An organic radical with 11 nuclei, in a field

An electron spin 1/2 has H = 300 Sᶻ + Σ A S·I (model values, MHz) with 3 × ¹H (I = 1/2, A = 60), 1 × ¹⁹F (I = 1/2, A = 50), 2 × ²H (I = 1, A = 24), 2 × ¹³C (I = 1/2, A = 6) and 3 × ¹H (I = 1/2, A = −1). Bound the lowest energy E at M = Sᶻ + Σ Iᶻ = −3, 0 and 3.

Bounds are rounded outwards (lower ones down, upper ones up), and the pieces' minima and the coefficients in Hψ/ψ are rounded down. Gains and percentages come from the printed bounds.

A star of bonds has no sign problem, so by Perron–Frobenius each group's total spin K is maximal in the lowest state, K = (3/2, 1/2, 2, 1, 3/2). Give each a piece A S·K + βSᶻ − μm, with m = Sᶻ + Kᶻ. These sum to H − μM if Σβ = 300 + 4μ, and then E ≥ μM + the sum of their minima. Their lower Breit–Rabi levels are −A/4 − μm − ½√(A²(K+½)² + 2Aβm + β²), or AK/2 ± β/2 − μm in the stretched states m = ±(K+½). With μ = 0, β = (137, 95, 55, 13, 0) gives E ≥ −126.366 − 66.178 − 57.442 − 10.556 − 0.750 = −261.292 at every M.

Barta's bound is E ≥ min Hψ/ψ for any ψ > 0, with the off-diagonal elements made negative. View a group as 2K qubits with n up, and take ψ = Π zⁿ. To the diagonal energy, flip-flops add −Σ|A|z(2K − n)/2 with the electron up, and −Σ|A|n/(2z) with it down.

M = −3. The basis state Sᶻ = −1/2, Kᶻ = (3/2, 1/2, −2, −1, −3/2) gives E ≤ −(300 + 60×3/2 + 50×1/2 − 24×2 − 6×1 + 1×3/2)/2 = −181.25. With μ = −19 the minima are:
  A = 60, β = 119.1, at m = 0: −15 − ½√(120² + 119.1²) ≥ −99.536
  A = 50, β = 51.5, at m = 0: −12.5 − ½√(50² + 51.5²) ≥ −48.390
  A = 24, β = 85.7, at m = −3/2: −6 − 28.5 − ½√(60² − 6170.4 + 85.7²) ≥ −69.048
  A = 6, β = −11.9, at m = −1/2: −1.5 − 9.5 − ½√(9² + 71.4 + 11.9²) ≥ −19.574
  A = −1, β = −20.4, at m = −2 (stretched): −0.75 + 10.2 − 38 ≥ −28.550
So E ≥ −99.536 − 48.390 − 69.048 − 19.574 − 28.550 + 57 = −208.098. With z = (2.4, 2.2, 0.49, 0.09, 1), Hψ/ψ is at least:
  electron up, Σn = 3: −230.31 + 102n₁ + 80n₂ + 17.88n₃ + 3.27n₄, least at (0, 0, 0, 0, 3): −230.31
  electron down, Σn = 4: −66.25 − 42.5n₁ − 36.364n₂ − 36.49n₃ − 36.334n₄, least at (3, 0, 1, 0, 0): −230.24
So E ≥ −230.31 by Barta. Diagonalizing 77 states certifies [−192.605, −192.604], with ⟨Kᶻ⟩ ≈ (1.35, 0.44, −1.83, −1.00, −1.50).

M = 0. The basis state Sᶻ = −1/2, Kᶻ = (3/2, 1/2, 1, −1, −3/2) gives E ≤ −(300 + 60×3/2 + 50×1/2 + 24×1 − 6×1 + 1×3/2)/2 = −217.25. With μ = −8 the minima are:
  A = 60, β = 115.6, at m = 1: −15 + 8 − ½√(120² + 13872 + 115.6²) ≥ −109.024
  A = 50, β = 84.5, at m = 0: −12.5 − ½√(50² + 84.5²) ≥ −61.593
  A = 24, β = 75.7, at m = 1/2: −6 + 4 − ½√(60² + 1816.8 + 75.7²) ≥ −54.791
  A = 6, β = 1.6, at m = −3/2 (stretched): 3 − 0.8 − 12 ≥ −9.800
  A = −1, β = −9.4, at m = −2 (stretched): −0.75 + 4.7 − 16 ≥ −12.050
So E ≥ −109.024 − 61.593 − 54.791 − 9.800 − 12.050 = −247.258. With z = (2.4, 2.4, 2.4, 1, 1), Hψ/ψ is at least:
  electron up, Σn = 6: −332.45 + 102n₁ + 85n₂ + 40.8n₃ + 6n₄, least at (0, 0, 1, 2, 3): −279.65
  electron down, Σn = 7: −66.25 − 42.5n₁ − 35.417n₂ − 17n₃ − 6n₄, least at (3, 1, 3, 0, 0): −280.167
So E ≥ −280.167 by Barta. Diagonalizing 154 states certifies [−228.0762, −228.0761], with ⟨Kᶻ⟩ ≈ (1.44, 0.48, 1.05, −1.00, −1.50).

M = 3. The basis state Sᶻ = −1/2, Kᶻ = (3/2, 1/2, 2, 1, −3/2) gives E ≤ −(300 + 60×3/2 + 50×1/2 + 24×2 + 6×1 + 1×3/2)/2 = −235.25. With μ = 0 the minima are:
  A = 60, β = 137, at m = 1: −15 − ½√(120² + 16440 + 137²) ≥ −126.366
  A = 50, β = 95, at m = 0: −12.5 − ½√(50² + 95²) ≥ −66.178
  A = 24, β = 55, at m = 3/2: −6 − ½√(60² + 3960 + 55²) ≥ −57.442
  A = 6, β = 13, at m = 1/2: −1.5 − ½√(9² + 78 + 13²) ≥ −10.556
  A = −1, β = 0, at m = −2 (stretched): −0.75 + 0 ≥ −0.750
So E ≥ −126.366 − 66.178 − 57.442 − 10.556 − 0.750 = −261.292. With z = (3.2, 4.1, 9.6, 41, 1), Hψ/ψ is at least:
  electron up, Σn = 9: −1032.55 + 126n₁ + 127.5n₂ + 127.2n₃ + 126n₄, least at (3, 0, 1, 2, 3): −275.35
  electron down, Σn = 10: −66.25 − 39.375n₁ − 31.098n₂ − 13.25n₃ − 3.074n₄, least at (3, 1, 4, 2, 0): −274.621
So E ≥ −275.35 by Barta. Diagonalizing 77 states certifies [−243.9091, −243.9090], with ⟨Kᶻ⟩ ≈ (1.49, 0.50, 2.00, 1.00, −1.50).

Each bound's distance from the upper end of E's enclosure, relative to that end's gain below the basis state. The last two bounds optimize a log ψ that is quadratic in the n's:
M | gain | pieces | Barta | quadratic, lower | quadratic, upper
−3 | 11.354 | 136% | 332% | −192.85 (2.2%) | −192.592 (0.11%)
0 | 10.8261 | 177% | 481% | −229.92 (17%) | −228.0729 (0.030%)
3 | 8.659 | 201% | 363% | −243.9092 (<0.01%) | −243.9090 (<0.01%)